Free energy of the lattice gas on the square-kagome lattice with two types of bond

The infinite square-kagome lattice has sites A to F in each cell (x,y). With a bare letter meaning cell 0, the bonds of type 1 are the translates of A–C, A–F(0,−1), B–C(1,0), B–F(0,−1), C–D, C–E(−1,0), D–F and E–F; those of type 2 are the translates of A–B, A–D, B–E and D–E. Each site holds n = 0 or 1 particles. The Boltzmann weight has a factor (5/3)^(nᵢnⱼ) for each bond of type 1 and (1/10)^(nᵢnⱼ) for each bond of type 2. Z sums these weights on a box of N sites with free boundaries. Bound p = lim (ln Z)/N, which is −βf per site.

Bounds are rounded outwards (lower ones down, upper ones up). Gaps and percentages come from the printed numbers.

Give the states 0, 1 independent probabilities (13/19, 6/19) on A and E; (9/13, 4/13) on B and D; (8/23, 15/23) on C and F. By Gibbs–Bogoliubov, p is at least any state's entropy plus its mean log weight, here 0.62900 + 0.27108 ln(5/3) + 0.06478 ln(1/10), so p ≥ 0.6183.

Order the sites by y, then x, then letter, and write the weight as a product of one factor W per site, which depends on that site and on a few earlier ones, its shield. Summing over the last site turns its W into a number R(shield), and so on backwards, so each site multiplies Z by between min R and max R. Moving a positive factor from some sites in one W to their translates in another leaves p unchanged, and can make R more even. Each site is numbered 0, and its shield 1, 2, … is the first k of its list, but always includes those before the semicolon, with which it interacts.
A: F(0,−1); B(−1,0), E(−1,0), F(1,−1), F(−1,0), F(2,−1)
B: A, F(0,−1); F(1,−1), B(−1,0), E(−1,0), F(2,−1)
C: A, E(−1,0), B(−1,0); B, F(1,−1), F(−1,0)
D: C, A; B, F(1,−1), F(−1,0), F(2,−1)
E: D, B; F(1,−1), F(−1,0), F(2,−1), F(−2,0)
F: E, D; F(−1,0), F(1,−1), F(−2,0), B

With nothing moved, only the sites that interact with site 0 matter.
A: W = (5/3)^(n₀n₁), so R(0) = 2, R(1) = 1 + 5/3 = 8/3.
B: W = (5/3)^(n₀n₂) · (1/10)^(n₀n₁), so R(00) = 2, R(01) = 1 + 5/3 = 8/3, R(10) = 1 + 1/10 = 11/10, R(11) = 1 + 1/6 = 7/6.
C: W = (5/3)^(n₀n₁ + n₀n₂ + n₀n₃), so R(000) = 2, R(001) = R(010) = R(100) = 1 + 5/3 = 8/3, R(011) = R(101) = R(110) = 1 + 25/9 = 34/9, R(111) = 1 + 125/27 = 152/27.
D: W = (5/3)^(n₀n₁) · (1/10)^(n₀n₂), so R(00) = 2, R(01) = 1 + 1/10 = 11/10, R(10) = 1 + 5/3 = 8/3, R(11) = 1 + 1/6 = 7/6.
E: W = (1/10)^(n₀n₁ + n₀n₂), so R(00) = 2, R(01) = R(10) = 1 + 1/10 = 11/10, R(11) = 1 + 1/100 = 101/100.
F: W = (5/3)^(n₀n₁ + n₀n₂), so R(00) = 2, R(01) = R(10) = 1 + 5/3 = 8/3, R(11) = 1 + 25/9 = 34/9.
Hence 2 × 11/10 × 2 × 11/10 × 101/100 × 2 ≤ e^(6p) ≤ 8/3 × 8/3 × 152/27 × 8/3 × 2 × 34/9, and 0.380 ≤ p ≤ 1.116.

At k = 1, move factors from 1 of B to 0 of A; 2 of B to 0 of F; 1 of C to 0 of A; 3 of C to 0 of B; 2 of C to 0 of E; 2 of D to 0 of A; 2 of E to 0 of B; 1 of E to 0 of D; 2 of F to 0 of D and 1 of F to 0 of E.
A: W = (5/3)^(n₀n₁) · (7/13)^n₀ · (7/5)^n₀ · (8/17)^n₀, so R(0) = 1 + 0.355 = 1.355, R(1) = 1 + 0.591 = 1.591.
B: W = (5/3)^(n₀n₂) · (1/10)^(n₀n₁) · (13/7)^n₁ · (6/7)^n₂ · (7/5)^n₀ · (7/12)^n₀, so R(00) = 1 + 0.817 = 1.817, R(01) = 0.857 + 1.167 = 2.024, R(10) = 1.857 + 0.152 = 2.009, R(11) = 1.592 + 0.217 = 1.809.
C: W = (5/3)^(n₀n₁ + n₀n₂ + n₀n₃) · (5/7)^(n₁ + n₂ + n₃), so R(000) = 2 = 2.000, R(001) = R(010) = R(100) = 0.7143 + 1.1905 ≈ 1.905, R(011) = R(101) = R(110) = 0.510 + 1.417 = 1.927, R(111) = 0.3644 + 1.6872 ≈ 2.052.
D: W = (5/3)^(n₀n₁) · (1/10)^(n₀n₂) · (17/8)^n₂ · (7/12)^n₀ · (7/5)^n₀, so R(00) = 1 + 0.817 = 1.817, R(01) = 2.125 + 0.174 = 2.299, R(10) = 1 + 1.361 = 2.361, R(11) = 2.125 + 0.289 = 2.414.
E: W = (1/10)^(n₀n₁ + n₀n₂) · (7/5)^(2n₀) · (12/7)^(n₁ + n₂), so R(00) = 1 + 1.960 = 2.960, R(01) = R(10) = 1.714 + 0.336 = 2.050, R(11) = 2.9388 + 0.0576 ≈ 2.996.
F: W = (5/3)^(n₀n₁ + n₀n₂) · (7/6)^n₀ · (5/7)^(n₁ + n₂), so R(00) = 1 + 1.167 = 2.167, R(01) = R(10) = 0.714 + 1.389 = 2.103, R(11) = 0.5102 + 1.6534 ≈ 2.164.
Hence, rounding outwards, 1.354 × 1.808 × 1.904 × 1.816 × 2.050 × 2.103 ≤ e^(6p) ≤ 1.592 × 2.024 × 2.052 × 2.415 × 2.997 × 2.167, and 0.599 ≤ p ≤ 0.774.

Next, arbitrary moved factors are optimized for each side separately, the lower one by a local search. The upper bound is then the Markov entropy decomposition, which replaces the entropy per site by that of a site given its shield. Gaps are relative to Δ = p − 0.4797, the gain over uniformly random states, which is 0.224 at the midpoint of the best bounds.
k | shield states | p ≥ | p ≤ | gap/Δ | time
1 | 26 | 0.682 | 0.726 | 20% | 0.2 s
2 | 28 | 0.683 | 0.726 | 19% | 0.2 s
3 | 48 | 0.7025 | 0.7061 | 1.6% | 0.2 s
4 | 96 | 0.70401 | 0.70440 | 0.17% | 0.2 s
5 | 192 | 0.70419466 | 0.70419517 | 0.00023% | 0.3 s
6 | 384 | 0.70419482 | 0.70419499 | 7.6×10⁻⁵% | 0.5 s

The Bethe approximation, 0.7030, lies 0.53% of Δ below the best lower bound. At k = 6, the upper bound is 1.116 with nothing moved, 0.7534 with one-site factors, 0.704467 with pairs, 0.70419693 with triples and 0.70419499 with four-site factors, as with all factors.

The local distribution that attains the k = 6 upper bound has, uncertified, ⟨nᵢnⱼ⟩ = 0.265 on type 1, ⟨nᵢnⱼ⟩ = 0.031 on type 2 and ⟨nᵢ⟩ = 0.472, against 0.203, 0.097 and 0.425 in the product state. With an added weight w^(nᵢ) for each site, the bounds on p are these.
w | product state ≥ | k = 6 ≥ | k = 6 ≤
4/5 | 0.527 | 0.60319565 | 0.60319588
7/8 | 0.562 | 0.64267842 | 0.64267862
10/11 | 0.578 | 0.65996365 | 0.65996384
1 | 0.618 | 0.70419482 | 0.70419499
11/10 | 0.659 | 0.74998604 | 0.74998618
8/7 | 0.677 | 0.76877263 | 0.76877276
5/4 | 0.719 | 0.81373555 | 0.81373567